A particle in a wavy disc with the harmonics 1, 4 and 6

A hard wall follows (0.6ρ cos t, ρ sin t), with ρ = 1 + 0.3 cos t − 0.05 cos 4t − 0.05 cos 6t. Bound the lowest eigenvalue λ of the continuum −∇² inside.

Bounds, including those on the sums u and v, are rounded outwards (lower ones down, upper ones up). Percentages come from the printed bounds.

The area is 0.6285π, so Faber–Krahn gives λ ≥ 9.201. In polar coordinates, these two sums solve −∇²ψ = k²ψ exactly, for k = 3.18 and 3.42:

u = J₀(3.18r) + 0.77 J₁(3.18r) cos θ − 0.92 J₂(3.18r) cos 2θ − 0.04 J₃(3.18r) cos 3θ − 1.5 J₄(3.18r) cos 4θ + 2.1 J₅(3.18r) cos 5θ − 8.1 J₆(3.18r) cos 6θ
v = J₀(3.42r) + J₁(3.42r) cos θ − 0.89 J₂(3.42r) cos 2θ + 0.03 J₃(3.42r) cos 3θ − 1.6 J₄(3.42r) cos 4θ + 2 J₅(3.42r) cos 5θ − 6.3 J₆(3.42r) cos 6θ

Along the part of the wall that symmetry doesn't repeat, with each term rounded to three decimals and left out if that gives zero:

t | r, θ | u on the wall | v on the wall
0° | 0.720, 0.0° | 0.061 + 0.417 − 0.379 − 0.007 − 0.082 + 0.028 − 0.021 = 0.017 | −0.030 + 0.506 − 0.392 + 0.006 − 0.112 + 0.036 − 0.024 = −0.010
15° | 0.803, 24.1° | −0.074 + 0.340 − 0.278 − 0.003 + 0.013 − 0.023 + 0.031 = 0.006 | −0.162 + 0.390 − 0.281 + 0.002 + 0.017 − 0.030 + 0.036 = −0.028
30° | 0.963, 43.9° | −0.280 + 0.175 − 0.017 + 0.009 + 0.210 − 0.076 + 0.012 = 0.033 | −0.342 + 0.161 − 0.016 − 0.007 + 0.276 − 0.097 + 0.013 = −0.012
45° | 1.041, 59.0° | −0.346 + 0.086 + 0.207 + 0.014 + 0.147 + 0.058 − 0.154 = 0.012 | −0.388 + 0.058 + 0.189 − 0.012 + 0.190 + 0.073 − 0.174 = −0.064
60° | 1.031, 70.9° | −0.340 + 0.058 + 0.347 + 0.012 − 0.060 + 0.130 − 0.061 = 0.086 | −0.384 + 0.041 + 0.318 − 0.010 − 0.078 + 0.165 − 0.069 = −0.017
75° | 1.030, 80.9° | −0.339 + 0.028 + 0.419 + 0.007 − 0.206 + 0.093 + 0.084 = 0.086 | −0.383 + 0.020 + 0.385 − 0.005 − 0.267 + 0.118 + 0.095 = −0.037
90° | 1.000, 90.0° | −0.315 + 0.446 − 0.235 + 0.126 = 0.022 | −0.368 + 0.416 − 0.308 + 0.142 = −0.118
105° | 0.878, 99.1° | −0.182 − 0.050 + 0.417 − 0.005 − 0.127 − 0.048 + 0.036 = 0.041 | −0.261 − 0.054 + 0.411 + 0.004 − 0.170 − 0.062 + 0.042 = −0.090
120° | 0.756, 109.1° | −0.131 + 0.312 − 0.007 − 0.023 − 0.034 − 0.011 = 0.106 | −0.090 − 0.155 + 0.320 + 0.006 − 0.031 − 0.045 − 0.013 = −0.008
135° | 0.691, 121.0° | 0.112 − 0.220 + 0.171 − 0.006 + 0.040 − 0.010 − 0.017 = 0.070 | 0.022 − 0.272 + 0.178 + 0.006 + 0.054 − 0.013 − 0.019 = −0.044
150° | 0.588, 136.1° | 0.300 − 0.323 − 0.011 − 0.003 + 0.040 + 0.008 + 0.001 = 0.012 | 0.218 − 0.415 − 0.012 + 0.003 + 0.055 + 0.011 + 0.001 = −0.139
165° | 0.435, 155.9° | 0.576 − 0.379 − 0.125 + 0.001 + 0.001 + 0.001 + 0.001 = 0.076 | 0.519 − 0.508 − 0.136 − 0.001 + 0.002 + 0.002 + 0.001 = −0.121
180° | 0.360, 180.0° | 0.698 − 0.372 − 0.135 + 0.001 − 0.006 − 0.001 = 0.185 | 0.655 − 0.506 − 0.148 − 0.001 − 0.009 − 0.001 = −0.010

A fine grid with a bound on the second derivative proves u ≥ 0.0043 and v ≤ −0.0069 on the whole wall. As v(0) = 1, a nodal domain of v lies inside, so λ ≤ 3.42² = 11.6964. If u were negative somewhere inside, that nodal domain would have the level 3.18², and so by Faber–Krahn an area of at least 0.5718π. For r ≤ 0.25, |Jₘ(x)| ≤ (x/2)ᵐ/m! gives u ≥ J₀(0.795) − 0.381 > 0. The remaining area 0.566π is too small. So u is positive, and by Barta λ ≥ 3.18² = 10.1124. Linear programs for the coefficients, which must leave a margin for the gaps in the grid, give:

highest order | lower | upper | gap/upper | time
0 | 5.32 | none found | – | 0.2 s
1 | 5.7 | 18.1 | 69% | 0.4 s
2 | 8.9 | 13.1 | 32% | 0.4 s
4 | 9.8 | 11.9 | 18% | 0.3 s
7 | 10.3 | 11.5 | 10% | 0.6 s
11 | 10.69 | 11.11 | 3.8% | 1.1 s
17 | 10.72 | 11.09 | 3.3% | 1.7 s

The best lower bound, 10.72, beats Faber–Krahn by 17%.